Glauber dynamics of the Ising ferromagnet in a field on the cubic lattice

Every site of the cubic lattice (each site has 6 neighbours) has a spin + or −. A configuration's weight has a factor 4/3 per bond with equal spins and 5 per +. At rate 1 each site is redrawn given the rest. Bound the generator's least nonzero decay rate Δ, for all large periodic systems whose sides are multiples of 6 cells.

All bounds and ranges are rounded outwards (lower limits down, upper ones up). The percentage width comes from the printed bounds.

Dobrushin's bound. A one-site difference between two coupled copies heals at rate 1. It spreads to a neighbour no faster than its influence, the total variation by which it changes that neighbour's law. So Δ ≥ 1 − Σ influence. Throughout, outside neighbours are treated as independent, even if shared or adjacent, which only adds cases. A site's law, as one neighbour (the partner) changes, with one row for each value of its odds:
other neighbours | odds +:− without the partner | P(+) if the partner is +, − | influence (decimals rounded up)
+++++ | 5120:243 | 20480/21209, 1280/1361 | 0.0252
++++− | 320:27 | 1280/1361, 80/89 | 0.0417
+++−− | 20:3 | 80/89, 5/6 | 35/534
++−−− | 15:4 | 5/6, 45/61 | 35/366
+−−−− | 135:64 | 45/61, 405/661 | 0.1250
−−−−− | 1215:1024 | 405/661, 3645/7741 | 0.1419
With the largest influences rounded up, 1 − (6·0.1419) gives Δ ≥ 0.1486.

Pairs. Minus the generator is a sum H of projectors hₓ = 1 − (conditional average over site x), which commute unless adjacent, so H² ≥ H + Σ{h,h′} over bonds. Also {h,h′} ≥ −c(h + h′), with c the two sites' maximal correlation given the rest. The largest distinct values:
their odds without each other | joint weights | c²
1215:1024, 1215:1024 | [[1476225,933120], [933120,1048576]] | 0.02012
So the largest c equals the largest influence, and this gains nothing on Dobrushin.

The coefficient of h may depend on the other sites, which h leaves alone. An exact check shows {h,h′} + ah + a′h′ ≥ 0 with these a, listed by the site's odds without its partner, for partner +, −:
5120:243 → 0.06, −0.03; 320:27 → 0.07, −0.04; 1215:1024 → 0.76, 0.06; 20:3 → 0.1, −0.05; 135:64 → 0.3, −0.08; 15:4 → 0.17, −0.07
Over its bonds, a site's a add up to 6·0.06 = 0.36 amid ++++++; −0.03 + 5·0.07 = 0.32 amid +++++−; −2·0.04 + 4·0.1 = 0.32 amid ++++−−; −3·0.05 + 3·0.17 = 0.36 amid +++−−−; 2·0.3 − 4·0.07 = 0.32 amid ++−−−−; 0.76 − 5·0.08 = 0.36 amid +−−−−−; 6·0.06 = 0.36 amid −−−−−−. The largest possible sum is 0.36, so Δ ≥ 0.64.

Clusters. A semidefinite program shares the products in H² among the bonds and the connected sets of k sites, so that each set's Σb{h,h′} + Σah is ≥ 0 for every boundary. Then Δ ≥ 1 − Σa, summed over the sets that contain a site.
k | shapes | boundary cases | Δ ≥ (each a constant) | Δ ≥ (each a depends on the neighbours) | unknowns in the latter | seconds
2 | 1 | 21 | 0.1489 | 0.686 | 12 | 0.03
3 | 1 | 126 | 0.177 | 0.734 | 41 | 0.3
4 | 3 | 830 | 0.221 | 0.771 | 95 | 9.5
Without the positive products of non-neighbours, k = 4 gives 0.713.

Upper bound. Δ ≤ ⟨H²⟩/⟨H⟩ for any test function. Take Σεₓuₓ, with u = 1, −1 on +, − and ε of one sign. With dₓ = hₓuₓ, the ratio is 1 + 2Σ_bonds Re(ε*ε′)⟨dd′⟩/Σ_sites |ε|²⟨d²⟩. Each average lies between its extremes over all boundary conditions of a surrounding patch:
patch | ⟨d²⟩ | ⟨dd′⟩ | Δ ≤
12 sites (0.02 s) | 0.154 to 0.338 | −0.0221 to −0.0043 | 0.924
14 sites (0.04 s) | 0.154 to 0.295 | −0.0186 to −0.0043 | 0.913
20 sites (1 s) | 0.155 to 0.211 | −0.0117 to −0.0044 | 0.875
Per cell, the last is 1 + (−6·0.0044)/(0.211). So 0.771 ≤ Δ ≤ 0.875, a width of 12% of the upper bound.